Which occupied and virtual blocks of T1 and T2 matter: 6 electrons in 7 orbitals of the cation C1=C[SiH+]1 with its C2–H5 bond stretched to 2.05 Å

The cation C₂H₃Si⁺ (SMILES C1=C[SiH+]1, with its heavy atoms numbered from the left), with its C2–H5 bond stretched from 1.08 to 2.05 Å. Bond lengths in Å: C1–C2 1.37; C2–Si, C1–Si 1.84. We keep 6 electrons in 7 localized RHF/cc-pVDZ orbitals, and freeze the other 22. Filled in the mean field: 1 = σ(C2–Si), 2 = σ(C2–H5), 3 = π(C1–C2–Si). Empty: 4 = p(Si), 5 = σ*(C2–H5), 6 = π*(C1–C2), 7 = σ*(C2–Si).

H = Σ h_pq E_pq + ½ Σ (pq|rs)(E_pq E_rs − δ_qr E_ps), where E_pq = a_p†a_q + b_p†b_q, and a and b annihilate up and down electrons. Our bounds are for this finite model, defined by these rounded integrals, with h_pq = h_qp, (pq|rs) = (qp|rs) = (rs|pq) and all others zero. Repulsion integrals under 15 were replaced by their mean field. All energies are in millihartree.
h11 = −2605, h22 = −2564, h33 = −2346, h44 = −1743, h55 = −1990, h66 = −2186, h77 = −2012, h12 = −234, h15 = 181, h17 = −305, h25 = −354, h27 = −153, h34 = 155, h36 = 310, h46 = −159, h57 = 68
(11|11) = 483, (11|22) = 375, (11|33) = 354, (11|44) = 303, (11|55) = 317, (11|66) = 367, (11|77) = 441, (22|22) = 505, (22|33) = 315, (22|44) = 225, (22|55) = 445, (22|66) = 379, (22|77) = 351, (33|33) = 411, (33|44) = 301, (33|55) = 267, (33|66) = 429, (33|77) = 345, (44|44) = 347, (44|55) = 193, (44|66) = 284, (44|77) = 320, (55|55) = 510, (55|66) = 314, (55|77) = 281, (66|66) = 497, (66|77) = 361, (77|77) = 442
(12|12) = 56, (13|13) = 21, (15|15) = 48, (17|17) = 102, (23|23) = 19, (25|25) = 122, (26|26) = 41, (27|27) = 32, (34|34) = 53, (36|36) = 112, (46|46) = 34, (47|47) = 21, (57|57) = 16
(11|12) = 71, (11|15) = −57, (11|17) = 46, (11|25) = 55, (11|27) = 41, (11|36) = −71, (11|46) = 30, (11|57) = −20, (22|17) = 101, (22|25) = 87, (22|27) = 30, (22|34) = −51, (22|36) = −98, (22|46) = 50, (22|57) = −21, (33|12) = 32, (33|15) = −50, (33|17) = 44, (33|25) = 65, (33|27) = 21, (33|34) = −53, (33|57) = −25, (44|12) = 34, (44|15) = −38, (44|17) = −29, (44|25) = 34, (44|34) = 27, (55|12) = −48, (55|15) = 41, (55|17) = 79, (55|34) = −43, (55|36) = −65, (55|46) = 33, (55|57) = −17, (66|12) = 30, (66|15) = −51, (66|17) = 84, (66|25) = 94, (66|27) = 32, (66|34) = −86, (66|57) = −32, (77|12) = 69, (77|15) = −62, (77|17) = 41, (77|25) = 75, (77|27) = 42, (77|36) = −66, (77|46) = 32, (77|57) = −19
(12|15) = −27, (12|25) = 26, (12|27) = 31, (13|47) = −16, (15|25) = −55, (15|57) = 16, (17|25) = 37, (17|27) = 29, (17|34) = −45, (17|36) = −42, (17|46) = 22, (17|57) = −24, (23|26) = −26, (25|27) = 16, (25|34) = −21, (25|36) = −39, (25|46) = 22, (25|57) = −18, (26|56) = 19, (27|36) = −19, (36|46) = −60

We want the energy E of the lowest singlet to within 0.3, using only some blocks of the three-index conditions. A block takes each factor from one class of the mean field's orbitals: occupied (o), {1,2,3}; virtual (v), {4,5,6,7}. The variational 2-RDM (two-electron reduced density matrix) lower bound, or bootstrap, is a semidefinite program. Its unknowns are the one- and two-body moments (expectation values), and it minimizes ⟨H⟩ under conditions that the true state meets. The moments that it finds, the minimizer, need not be those of any state. They can be taken real, and averaged over spin rotations and the changes of orbitals' signs that leave H unchanged. We start with the sum rules ⟨N⟩ = 6, ⟨E_pq N⟩ = 6⟨E_pq⟩ and ⟨S²⟩ = 0, and with ⟨O†O⟩ ≥ 0 for every O that removes two electrons (the P condition), adds two (Q) or moves one (G). At each step we try further conditions, shortlist them, and from that list keep the cheapest that meets the target, or else the cheapest that gains at least three quarters as much as the best. A new block can be a matrix of its own, or share one with other blocks, which adds the entries between them. If it joins the last matrix that we kept, we count only the rise in cost.

For orbital 1, say, α1 = a1†a1, β1 = b1†b1, α1′ = 1 − α1, n1 = E11, m1 = 2 − n1, S1 is its spin, and z1 and d1 project on zero and double occupation. A configuration lists the number of electrons in each orbital. The upper bound comes from a trial state, here the lowest singlet eigenvector, at −9736.135. Its main configurations, with their weights rounded down, are 2220000 89.4%, 2020200 2.8%, 1120200 2.0%, 2200020 1.6%, 1211001 0.62%, 0220002 0.51%. Numbers are computed in floating point unless they are called proved. Proved bounds are rounded outwards. Unproved energies and gains can be off by 1 in their last digit, as we round them so that they add up. Working uses the printed numbers, an expectation value given without working uses the unrounded moments, and a 0 may be a small number rounded.

Step 1. P, Q and G give −9746.265, which leaves a gap of 10.130. We show a few of the moments, rounded, in units of 10⁻⁴. We mostly pick ones that differ a lot from the trial state's, or that a test below depends on.
moment | meaning | trial state | minimizer
d6 | π*(C1–C2) doubly occupied | 196 | 273
m2m3 | holes in σ(C2–H5) times holes in π(C1–C2–Si) | 120 | 604
m2n6 | holes in σ(C2–H5) times electrons in π*(C1–C2) | 132 | 568
m3n6 | holes in π(C1–C2–Si) times electrons in π*(C1–C2) | 821 | 1120
E43² | a pair from π(C1–C2–Si) to p(Si) | −1276 | −1583
E62² | a pair from σ(C2–H5) to π*(C1–C2) | −605 | −1628
E62E23 | electrons from σ(C2–H5) to π*(C1–C2) and from π(C1–C2–Si) to σ(C2–H5) | −23 | 138
Against the trial state, the minimizer changes the terms of H that move no electrons by +13.60. Among the others, it saves most on moving a pair from σ(C2–H5) to π*(C1–C2) (−4.20), then two electrons from σ(C2–H5) and π(C1–C2–Si) to σ*(C2–H5) and π*(C1–C2) (−4.05), then two electrons from σ(C2–Si) and π(C1–C2–Si) to p(Si) and σ*(C2–Si) (−2.50).
With K = n4 + n5 + n6 + n7 electrons excited, ⟨K(K − 1)⟩/⟨K⟩ would be 1 for double excitations alone. It is 1.11 in the trial state and 1.72 in the minimizer, whose excitations come in larger bunches.

To find the numbered tests, we scan thousands of simple three-index inequalities at the minimizer, and pick a few that it breaks, favouring short ones with a large estimated gain.

Erdahl's T1 condition is ⟨O†O + OO†⟩ ≥ 0 for any sum O of products of three annihilators. The three-body terms cancel.
(1) This tests the amplitude for moving a pair from π(C1–C2–Si) to p(Si) with the T1 operators u = a3b3a6 and v = a4b4a6, writing (u,v) for ⟨u†v + vu†⟩.
(u,u) = ⟨α3β3α6 + α3′β3′α6′⟩ = ⟨α6 + α3′β3′ − α3′α6 − β3′α6⟩ = 293 + 278 − 293 − 267 = 11
(v,v) = ⟨α4β4α6 + α4′β4′α6′⟩ = ⟨1 − α4 − β4 − α6 + α4β4 + α4α6 + β4α6⟩ = 10000 − 153 − 153 − 293 + 78 + 62 + 53 = 9594
(u,v) = ⟨a4†b4†b3a3⟩ = −791
For O = 12u + v, (O,O) = 144(11) + 9594 + 24(−791) = −7806, which is impossible. The trial state gives 2754.

T2 is like T1, but for products of a creator followed by two annihilators.
(2) This tests the amplitude for moving an electron from π(C1–C2–Si) to π*(C1–C2) with the T2 operators u = b6†a3a6 and v = b2†a2a6.
(u,u) = ⟨α3α6β6′ + α3′α6′β6⟩ = ⟨α6 − α3′α6 + α3′β6 − α6β6⟩ = 293 − 293 + 267 − 273 = −6, which is already impossible
(v,v) = ⟨α2β2′α6 + α2′β2α6′⟩ = ⟨α2′ − α2′β2′ − α2′α6 + β2′α6⟩ = 556 − 438 − 138 + 146 = 126
(u,v) = ⟨−a2†b6†b2a3⟩ = −65
For O = 3u + v, (O,O) = 9(−6) + 126 + 6(−65) = −318, which is impossible. The trial state gives 151.

A condition's cost is its number of Lagrange multipliers: one for an equation or inequality, and r(r + 1)/2 for each spin block with r rows, which makes 3724 for P, Q and G. Its least eigenvalue is that of its matrix at the current minimizer, in the moments' units, with a row for each distinct product of operators. Its gain is the rise in the bound when we add it and solve again.
condition | cost | least eigenvalue | gain
T1 on ooo | 37 | 8959 | 0.000
T1 on oov | 744 | −33 | 0.451
T1 on ovv | 1347 | −57 | 1.310
T1 on vvv | 220 | 9014 | 0.000
T2 on o†oo | 423 | 3.1 | 0.000
T2 on o†ov | 3294 | −60 | 0.549
T2 on o†vv | 1347 | 8947 | 0.000
T2 on v†oo | 744 | 8930 | 0.000
T2 on v†ov | 5832 | −65 | 1.183
T2 on v†vv | 2380 | −21 | 0.045
We keep T1 on ovv, and the gap falls to 8.820.

Step 2.
moment | meaning | trial state | minimizer
d6 | π*(C1–C2) doubly occupied | 196 | 262
m2m3 | holes in σ(C2–H5) times holes in π(C1–C2–Si) | 120 | 583
m2n6 | holes in σ(C2–H5) times electrons in π*(C1–C2) | 132 | 491
E62² | a pair from σ(C2–H5) to π*(C1–C2) | −605 | −1474
E62E23 | electrons from σ(C2–H5) to π*(C1–C2) and from π(C1–C2–Si) to σ(C2–H5) | −23 | 139
⟨K(K − 1)⟩/⟨K⟩ is 1.76, against 1.11 in the trial state.

(3) This tests the amplitude for moving an electron from π(C1–C2–Si) to π*(C1–C2) with the T2 operators u = b6†a3a6, v = b2†a2a6 and w = b3†a3a4.
(u,u) = ⟨α3α6β6′ + α3′α6′β6⟩ = ⟨α6 − α3′α6 + α3′β6 − α6β6⟩ = 284 − 283 + 254 − 262 = −7, which is already impossible
(v,v) = ⟨α2β2′α6 + α2′β2α6′⟩ = ⟨α2′ − α2′β2′ − α2′α6 + β2′α6⟩ = 575 − 414 − 120 + 125 = 166
(w,w) = ⟨α3β3′α4 + α3′β3α4′⟩ = ⟨α3′ − α3′β3′ − α3′α4 + β3′α4⟩ = 372 − 266 − 145 + 87 = 48
(u,v) = ⟨−a2†b6†b2a3⟩ = −67
(u,w) = ⟨−a4†b6†b3a6⟩ = −11
(v,w) = 0
For O = 4u + v + w, (O,O) = 16(−7) + 166 + 48 + 8(−67) + 8(−11) + 2(0) = −522, which is impossible. The trial state gives 159.

From here on we list a block on its own only if its least eigenvalue is negative, and among the six lowest for single blocks. We try only a few shared matrices: up to five that add a block to the last matrix that we kept and, from step 3, up to two that pair new blocks of the other type, T1 or T2. Where there are more to choose from, we compare their least eigenvalues, and favour low ones. We solve with 12 conditions, and list 7.
condition | cost | least eigenvalue | gain
T1 on oov | 744 | −17 | 0.066
T2 on o†ov | 3294 | −30 | 0.119
T2 on v†ov | 5832 | −38 | 0.476
T2 on v†vv | 2380 | −25 | 0.068
T1 on ovv and ooo in one matrix | 439 | −79 | 1.233
T1 on ovv and oov in one matrix | 2688 | −77 | 2.070
T1 on ovv and vvv in one matrix | 1252 | −29 | 0.325
We keep T1 on ovv and oov in one matrix, and the gap falls to 6.750.

Step 3.
moment | meaning | trial state | minimizer
d6 | π*(C1–C2) doubly occupied | 196 | 240
m2m3 | holes in σ(C2–H5) times holes in π(C1–C2–Si) | 120 | 443
m2n7 | holes in σ(C2–H5) times electrons in σ*(C2–Si) | 101 | 264
m3n5 | holes in π(C1–C2–Si) times electrons in σ*(C2–H5) | 131 | 389
E52E63 | electrons from σ(C2–H5) to σ*(C2–H5) and from π(C1–C2–Si) to π*(C1–C2) | 1076 | 1450
⟨K(K − 1)⟩/⟨K⟩ is 1.64, against 1.11 in the trial state.

(4) This tests the spins and occupations of π(C1–C2–Si), p(Si) and π*(C1–C2) with the T2 operators u = b6†a3a6, v = b4†a3a4 and w = b6†a4a6.
(u,u) = ⟨α3α6β6′ + α3′α6′β6⟩ = ⟨α6 − α3′α6 + α3′β6 − α6β6⟩ = 265 − 264 + 229 − 240 = −10, which is already impossible
(v,v) = ⟨α3α4β4′ + α3′α4′β4⟩ = ⟨α4 − α3′α4 + α3′β4 − α4β4⟩ = 138 − 138 + 79 − 73 = 6
(w,w) = ⟨α4α6β6′ + α4′α6′β6⟩ = ⟨β6 + α4α6 − α4β6 − α6β6⟩ = 265 + 42 − 30 − 240 = 37
(u,v) = ⟨−a4†b6†b4a6⟩ = 12
(u,w) = ⟨a4†a3α6 − a4†a3β6⟩ = 2 − 12 = −10
(v,w) = ⟨a6†b4†b6a3⟩ = 9
For O = 3u − v + w, (O,O) = 9(−10) + 6 + 37 − 6(12) + 6(−10) − 2(9) = −197, which is impossible. The trial state gives 42.

(5) This tests the amplitude for moving two electrons from σ(C2–Si) and σ(C2–H5) to σ*(C2–H5) with the T1 operators u = a1b2a7, v = a1a2b5 and w = a5b5a7.
(u,u) = ⟨α1β2α7 + α1′β2′α7′⟩ = ⟨α7 + α1′β2′ − α1′α7 − β2′α7⟩ = 156 + 156 − 143 − 63 = 106
(v,v) = ⟨α1α2β5 + α1′α2′β5′⟩ = ⟨β5 + α1′α2′ − α1′β5 − α2′β5⟩ = 652 + 59 − 192 − 456 = 63
(w,w) = ⟨α5β5α7 + α5′β5′α7′⟩ = ⟨1 − α5 − β5 − α7 + α5β5 + α5α7 + β5α7⟩ = 10000 − 652 − 652 − 156 + 598 + 36 + 37 = 9211
(u,v) = ⟨−a7†b2†b5a2⟩ = −38
(u,w) = ⟨a5†b5†b2a1⟩ = 1023
(v,w) = ⟨−a5†a7†a2a1⟩ = −165
For O = 10u + 3v − w, (O,O) = 100(106) + 9(63) + 9211 + 60(−38) − 20(1023) − 6(−165) = −1372, which is impossible. The trial state gives 573.

We solve with 12 conditions, and list 7.
condition | cost | least eigenvalue | gain
T2 on o†ov | 3294 | −2.5 | 0.003
T2 on v†ov | 5832 | −22 | 0.313
T2 on v†vv | 2380 | −14 | 0.024
T1 on ovv, oov and ooo in one matrix | 739 | −54 | 1.540
T1 on ovv, oov and vvv in one matrix | 2020 | −75 | 2.553
T2 on o†vv and v†ov in one matrix | 12651 | −59 | 1.684
T2 on o†ov and v†oo in one matrix | 7062 | −41 | 0.564
We keep T1 on ovv, oov and vvv in one matrix, and the gap falls to 4.197.

Step 4.
moment | meaning | trial state | minimizer
d6 | π*(C1–C2) doubly occupied | 196 | 217
n4 | electrons in p(Si) | 179 | 260
z3 | π(C1–C2–Si) empty | 235 | 280
S4·S5 | spin correlation of p(Si) and σ*(C2–H5) | 0 | −30
E52E63 | electrons from σ(C2–H5) to σ*(C2–H5) and from π(C1–C2–Si) to π*(C1–C2) | 1076 | 1348
Against the trial state, the minimizer changes the terms of H that move no electrons by +7.82. Among the others, it saves most on moving two electrons from σ(C2–H5) and π(C1–C2–Si) to σ*(C2–H5) and π*(C1–C2) (−2.12), then two electrons from σ(C2–Si) and π(C1–C2–Si) to p(Si) and σ*(C2–Si) (−1.35), then a pair from σ(C2–H5) to π*(C1–C2) (−1.11).
⟨K(K − 1)⟩/⟨K⟩ is 1.35, against 1.11 in the trial state.

(6) This tests the spins and occupations of π(C1–C2–Si), p(Si) and π*(C1–C2) with the T2 operators u = b3†a3a4, v = b6†a3a6 and w = b6†a4a6.
(u,u) = ⟨α3β3′α4 + α3′β3α4′⟩ = ⟨α3′ − α3′β3′ − α3′α4 + β3′α4⟩ = 355 − 280 − 130 + 83 = 28
(v,v) = ⟨α3α6β6′ + α3′α6′β6⟩ = ⟨α6 − α3′α6 + α3′β6 − α6β6⟩ = 252 − 245 + 206 − 217 = −4, which is already impossible
(w,w) = ⟨α4α6β6′ + α4′α6′β6⟩ = ⟨β6 + α4α6 − α4β6 − α6β6⟩ = 252 + 23 − 17 − 217 = 41
(u,v) = ⟨−a4†b6†b3a6⟩ = −10
(u,w) = ⟨a3†b6†b3a6⟩ = 38
(v,w) = ⟨a4†a3α6 − a4†a3β6⟩ = 2 − 12 = −10
For O = 3u + 3v − 2w, (O,O) = 9(28) + 9(−4) + 4(41) + 18(−10) − 12(38) − 12(−10) = −136, which is impossible. The trial state gives 43.

We solve with 10 conditions, and list 5.
condition | cost | least eigenvalue | gain
T2 on o†ov | 3294 | −0.14 | 0.000
T2 on v†ov | 5832 | −7.3 | 0.052
T1 on ovv, oov, vvv and ooo in one matrix | 903 | −26 | 0.672
T2 on o†vv and v†ov in one matrix | 12651 | −20 | 0.371
T2 on o†ov and v†ov in one matrix | 17766 | −14 | 0.276
We keep T1 on ovv, oov, vvv and ooo in one matrix, and the gap falls to 3.525.

Step 5.
moment | meaning | trial state | minimizer
d6 | π*(C1–C2) doubly occupied | 196 | 215
n4 | electrons in p(Si) | 179 | 249
z3 | π(C1–C2–Si) empty | 235 | 273
n4n6 | electrons in p(Si) times electrons in π*(C1–C2) | 6 | 82
E52E63 | electrons from σ(C2–H5) to σ*(C2–H5) and from π(C1–C2–Si) to π*(C1–C2) | 1076 | 1282

(7) This tests the spins and occupations of π(C1–C2–Si), p(Si) and π*(C1–C2) with the T2 operators u = b3†a3a4, v = b6†a4a6 and w = b3†a3a6.
(u,u) = ⟨α3β3′α4 + α3′β3α4′⟩ = ⟨α3′ − α3′β3′ − α3′α4 + β3′α4⟩ = 346 − 273 − 124 + 76 = 25
(v,v) = ⟨α4α6β6′ + α4′α6′β6⟩ = ⟨β6 + α4α6 − α4β6 − α6β6⟩ = 247 + 24 − 18 − 215 = 38
(w,w) = ⟨α3β3′α6 + α3′β3α6′⟩ = ⟨α3′ − α3′β3′ − α3′α6 + β3′α6⟩ = 346 − 273 − 241 + 204 = 36
(u,v) = ⟨a3†b6†b3a6⟩ = 37
(u,w) = ⟨−a6†a4α3′ + a6†a4β3′⟩ = −17 + (−16) = −33
(v,w) = ⟨−a3†b6†b3a4⟩ = −33
For O = 4u − 3v + w, (O,O) = 16(25) + 9(38) + 36 − 24(37) + 8(−33) − 6(−33) = −176, which is impossible. The trial state gives 30.

We solve with 8 conditions, and list 4.
condition | cost | least eigenvalue | gain
T2 on o†ov | 3294 | −3.3 | 0.009
T2 on v†ov | 5832 | −9.8 | 0.042
T2 on o†vv and v†ov in one matrix | 12651 | −20 | 0.245
T2 on o†ov and v†ov in one matrix | 17766 | −16 | 0.199
We keep T2 on o†vv and v†ov in one matrix, and the gap falls to 3.280.

Step 6. The unit is now 10⁻⁵.
moment | meaning | trial state | minimizer
d6 | π*(C1–C2) doubly occupied | 1958 | 2101
m3 | holes in π(C1–C2–Si) | 6246 | 6935
n4 | electrons in p(Si) | 1786 | 2345
z3 | π(C1–C2–Si) empty | 2353 | 2615
E52E63 | electrons from σ(C2–H5) to σ*(C2–H5) and from π(C1–C2–Si) to π*(C1–C2) | 10765 | 12866

(8) This tests the amplitude for moving an electron from π(C1–C2–Si) to p(Si) with the T2 operators u = b6†a3a6, v = b3†a3a4 and w = b6†a3a4.
(u,u) = ⟨α3α6β6′ + α3′α6′β6⟩ = ⟨α6 − α3′α6 + α3′β6 − α6β6⟩ = 32
(v,v) = ⟨α3β3′α4 + α3′β3α4′⟩ = ⟨α3′ − α3′β3′ − α3′α4 + β3′α4⟩ = 344
(w,w) = ⟨α3α4β6′ + α3′α4′β6⟩ = ⟨α4 − α3′α4 + α3′β6 − α4β6⟩ = 1905
(u,v) = ⟨−a4†b6†b3a6⟩ = −126
(u,w) = ⟨a6†a4 − a6†a4α3′ − a6†a4β6⟩ = 110
(v,w) = ⟨b6†b3α3′ − b6†b3α4⟩ = 267
For O = 7u + 3v − w, (O,O) = 49(32) + 9(344) + 1905 + 42(−126) − 14(110) − 6(267) = −1865, which is impossible. The trial state gives 1714.

We solve with 8 conditions, and list 4.
condition | cost | least eigenvalue | gain
T2 on o†vv, v†ov and o†oo in one matrix | 4905 | −67 | 0.203
T2 on o†vv, v†ov and o†ov in one matrix | 16038 | −110 | 0.357
T2 on o†vv, v†ov and v†oo in one matrix | 6720 | −31 | 0.051
T2 on o†vv, v†ov and v†vv in one matrix | 13180 | −156 | 0.334
We keep T2 on o†vv, v†ov and v†vv in one matrix, and the gap falls to 2.946.

Step 7. The unit is now 10⁻⁴.
moment | meaning | trial state | minimizer
m1 | holes in σ(C2–Si) | 563 | 615
m3 | holes in π(C1–C2–Si) | 625 | 685
n4 | electrons in p(Si) | 179 | 225
E43 | an electron from π(C1–C2–Si) to p(Si) | 15 | 4
E52E63 | electrons from σ(C2–H5) to σ*(C2–H5) and from π(C1–C2–Si) to π*(C1–C2) | 1076 | 1237
Against the trial state, the minimizer changes the terms of H that move no electrons by +6.74. Among the others, it saves most on moving two electrons from σ(C2–H5) and π(C1–C2–Si) to σ*(C2–H5) and π*(C1–C2) (−1.25), then an electron from π(C1–C2–Si) to p(Si) (−1.03), then a pair from σ(C2–Si) to σ*(C2–Si) (−0.78).

We solve with 6 conditions, and list 3.
condition | cost | least eigenvalue | gain
T2 on o†vv, v†ov, v†vv and o†oo in one matrix | 6849 | −7.1 | 0.455
T2 on o†vv, v†ov, v†vv and o†ov in one matrix | 21510 | −12 | 0.545
T2 on o†vv, v†ov, v†vv and v†oo in one matrix | 9312 | −4.1 | 0.129
We keep T2 on o†vv, v†ov, v†vv and o†oo in one matrix, and the gap falls to 2.491.

We stop here, at our limit of seven steps.

T2′ extends T2 by letting each of its two squares add its own single annihilators, on any of the same orbitals, to O.
These seven additions cost 39638, and fall short of the target. Leaving out each matrix in turn would lose 1.174 and 1.034. For comparison, P, Q and G would leave 3.525 with all of T1 at a cost of 6958, or 0.511 with all of T2′ at a cost of 74781.

For the conditions that we kept, the Lagrange multipliers write H as a constant plus terms with nonnegative expectation values (a sum-of-squares certificate, too long to print). Rounding them and the trial state, checking in exact arithmetic and rounding the result outwards proves −9738.627 ≤ E ≤ −9736.134.
Evaluating the certificate in the trial state shows where the remaining gap is, rounded so as to add up: 0.210 in P, 0.075 in Q, 0.866 in G, 0.632 in T1 on ovv, oov, vvv and ooo in one matrix and 0.708 in T2 on o†vv, v†ov, v†vv and o†oo in one matrix.